Ground state of a quantum graph with one independent loop and five Dirichlet ends

The wires are AB, BC, BD, BE, CJ, DG, EF, EH, HI, IJ, CO, DO, HO, IO, JO of length 1. On each, the Hamiltonian is −d²/dx². At an end marked O, ψ = 0. At the vertices A to J, ψ is continuous and its outgoing slopes add up to zero. Bound the lowest level λ₁.

Bounds are rounded outwards (lower ones down, upper ones up), and the tabulated energies are rounded up. Gaps come from the printed bounds.

The total length is 15, and cutting AB, DG or EF would isolate a part from O, so rearrangement onto an interval with one free end gives λ₁ ≥ π²/900 ≥ 0.0109.

The torsion function w solves −w″ = 1. Its vertex values, named after the vertices, obey Σ(own − neighbour's)/ℓ = Σℓ/2, summed over a vertex's wires, of lengths ℓ:

2A − 2B = 1
−A + 4B − C − D − E = 2
−2B + 6C − 2J = 3
−2B + 6D − 2G = 3
−2B + 6E − 2F − 2H = 3
−2E + 2F = 1
−2D + 2G = 1
−2E + 6H − 2I = 3
−2H + 6I − 2J = 3
−2C − 2I + 6J = 3

So (A, B, C, D, E, F, G, H, I, J) = (2479, 2216, 1362, 1634, 2337, 2600, 1897, 1406, 1092, 1081)/526.

wire | ℓ | w, with x from the first end | maximum | ∫w | ∫w²
AB | 1 | 2479/526 − x²/2 | 4.713 at A | 4.546 | 20.69
BC | 1 | 1108/263 − 591x/526 − x²/2 | 4.213 at B | 3.484 | 12.36
BD | 1 | 1108/263 − 319x/526 − x²/2 | 4.213 at B | 3.743 | 14.11
BE | 1 | 1108/263 + 192x/263 − x²/2 | 4.479 at x = 192/263 | 4.411 | 19.47
CJ | 1 | 681/263 − 9x/263 − x²/2 | 2.589 at C | 2.406 | 5.81
DG | 1 | 817/263 + x − x²/2 | 3.606 at G | 3.440 | 11.85
EF | 1 | 2337/526 + x − x²/2 | 4.943 at F | 4.776 | 22.84
EH | 1 | 2337/526 − 334x/263 − x²/2 | 4.443 at E | 3.641 | 13.52
HI | 1 | 703/263 − 51x/526 − x²/2 | 2.673 at H | 2.458 | 6.07
IJ | 1 | 546/263 + 126x/263 − x²/2 | 2.191 at x = 126/263 | 2.149 | 4.62
CO | 1 | 681/263 − 1099x/526 − x²/2 | 2.589 at C | 1.378 | 2.46
DO | 1 | 817/263 − 1371x/526 − x²/2 | 3.106 at D | 1.637 | 3.48
HO | 1 | 703/263 − 1143x/526 − x²/2 | 2.673 at H | 1.420 | 2.61
IO | 1 | 546/263 − 829x/526 − x²/2 | 2.076 at I | 1.121 | 1.62
JO | 1 | 1081/526 − 409x/263 − x²/2 | 2.055 at J | 1.111 | 1.59

For a positive function, the least value of −w″/w is a lower bound (Barta), so λ₁ ≥ 1/max w ≥ 0.2023. As a trial state, w gives λ₁ ≤ ∫w/∫w² ≈ 41.72/143.1, at most 0.2916.

A bound on λ₂ comes from the trace of the Green function. Between vertices it is the inverse R of the conductance matrix, and 263R has the lower triangle

A: 441
B: 178 178
C: 70 70 128
D: 89 89 35 176
E: 112 112 47 56 233
F: 112 112 47 56 233 496
G: 89 89 35 176 56 56 439
H: 46 46 24 23 91 91 23 136
I: 26 26 25 13 40 40 13 54 122
J: 32 32 51 16 29 29 16 26 49 121

Setting ψ = 0 at all vertices lowers no level, and reduces Σ1/λₙ by T = Σℓ(Rᵤᵤ + Rᵤᵥ + Rᵥᵥ)/3 = (797 + 376 + 443 + 523 + 300 + 791 + 962 + 460 + 312 + 292 + 128 + 176 + 136 + 122 + 121)/789 = 5939/789. It leaves the lowest levels π² and π². So 1/λ₁ ≤ T + 1/π², or λ₁ ≥ 0.1310, and 1/λ₂ ≤ T + 2/π² − 1/0.2916, or λ₂ ≥ 0.232. That fails to clear 0.2916.

Grounding one more vertex (ψ = 0 there) gives a lowest level of at most λ₂. The new torsion function peaks at 3.746 for A, 2.292 for B, 3.992 for C, 87/22 for D, 2.577 for E, 3.597 for F, 4.483 for G, 3.809 for H, 4.270 for I and 4.450 for J. With B grounded it has A = 1/2, C = 83/89, D = 1, E = 319/178, F = 204/89, G = 3/2, H = 141/89, I = 130/89, J = 231/178 and peaks at F, so Barta gives λ₂ ≥ 0.436.

With more digits, the energy of w is 41.7215/143.108 ≈ 0.29154, and its variance is 15/143.108 − 0.29154² ≈ 0.01982. Temple's bound is 0.29154 − 0.01982/(0.436 − 0.29154), so λ₁ ≥ 0.1543, no better than Barta's 0.2023. Each further step solves −v″ = w and replaces w by v. The table gives its energy and variance, and Temple's bound both with λ₂ ≥ 0.436 and with λ₂ ≥ 0.773, which an exact count of levels proves.

step | upper | variance | lower, with 0.436 | with 0.773 | smaller gap/upper | time so far
1 | 0.29154 | 0.01982 | 0.1543 | 0.2503 | 14% | <1 ms
2 | 0.28075 | 0.00057 | 0.2770 | 0.2795 | 0.45% | 2 ms
3 | 0.2801245 | 3.47×10⁻⁵ | 0.279901 | 0.280054 | 0.025% | 4 ms
4 | 0.28008572 | 2.174×10⁻⁶ | 0.2800717 | 0.2800813 | 0.0016% | 6 ms